Barta bounds for the 4fφ level of NaH¹¹⁺ at R = 0.6

An electron in ℝ³ has H = −½Δ − 11/r_A − 1/r_B in atomic units, with A and B fixed 0.6 apart. With ξ = (r_A+r_B)/0.6 and η = (r_B−r_A)/0.6, 4fφ is ρ³e^(3iφ)f(ξ)g(η), in cylindrical ρ and φ, where f has no node and g has no node. We enclose its energy E without any integral.

Bounds are rounded outwards (lower ones down, upper ones up). Gaps come from the printed bounds.

The atomic ψ = ρ³e^(3iφ)exp(−(11/4)r_A) has Hψ/ψ = −121/32 − 1/r_B, which has no floor. With both cusps, ρ³e^(3iφ)exp(−(11/4)r_A − (1/4)r_B) has Hψ/ψ = −61/16 − (11/16)cos θ, where AB subtends θ at the electron, so −9/2 ≤ E ≤ −25/8.

For E = −(50/9)p², 2r_Ar_B(H−E) acts on fg as the sum of
X = −(ξ²−1)∂² − 8ξ∂ + p²(ξ²−1) − 7.2ξ and Y = −(1−η²)∂² + 8η∂ + p²(1−η²) − 6η.
X's lowest eigenvalue α and Y's lowest β grow with p and cancel at 4fφ, so α + β ≥ 0 at some p proves E ≥ −(50/9)p². By Barta's inequality they lie within the ranges of Xf/f and Yg/g for positive trial functions.

From below, take p = 0.903, t = (ξ−1)/(ξ+1) in [0,1), and f = (ξ+1)^(−0.01) e^(−0.903ξ). Then Xf/f has the term (1.806×3.99 − 7.2)ξ ≥ 0.00594, and the rest is 0.058 + 0.030t, which runs from 0.058 at t = 0 to 0.088 at 1. Adding the ξ term's 0.00594, α ≥ 0.06.
Put g = exp(∫v dη) with v = 0.75. Then Yg/g = 0.815 − 6η − 0.815η² − (1−η²)(0.563) + 8η(0.75)
= 0.253 − 0.253η²,
whose turning and end values are 0.000 at η = −1, 0.253 at 0 and 0.000 at 1. So β ≥ 0.00, α + β ≥ 0.06, and E ≥ −(50/9)(0.903)² ≥ −4.531. Here and below, coefficients are shown rounded, but each step and value uses the exact ones.

From above, take p = 0.89, and f = (ξ+1)^(0.04) e^(−0.89ξ). Then Xf/f has the term (1.78×4.04 − 7.2)ξ ≤ −0.0088, and the rest is −0.2312 − 0.1216t, which runs from −0.2312 at t = 0 to −0.3528 at 1. Adding the ξ term's −0.0088, α ≤ −0.240.
Put g = exp(∫v dη) with v = 0.76. Then Yg/g = 0.7921 − 6η − 0.7921η² − (1−η²)(0.5776) + 8η(0.76)
= 0.2145 + 0.08η − 0.2145η²,
whose turning and end values are −0.0800 at η = −1, 0.2220 at 0.19 and 0.0800 at 1. So β ≤ 0.222, α + β ≤ −0.018, and E ≤ −(50/9)(0.89)² ≤ −4.400.

At p = 0.903, β's floor 0.00 becomes −6.00 without the coefficient 0.75.

Tuning p and the polynomials in the two exponents, of the listed degrees in t and η, gives these bounds on E. It starts from a fit to the finite-difference results below. The slack is how far the floors lie under α and β at the true p.
degrees | lower | upper | gap/(−E) | slack under α, β | time
0, 0 | −7.72 | −2.75 | 112% | 0.03, 6 | 3 ms
0, 1 | −4.501 | −4.413 | 2.0% | 0.03, 0.2 | 20 ms
1, 2 | −4.4409 | −4.4372 | 0.083% | 0.0003, 0.004 | 50 ms
1, 3 | −4.4398 | −4.4380 | 0.041% | 0.0003, 0.0004 | 50 ms
2, 4 | −4.439544 | −4.439529 | 0.00034% | 2×10⁻⁵, 7×10⁻⁶ | 50 ms

Finite differences, uncertified, give E ≈ −4.43954 and α = −β ≈ −0.2056.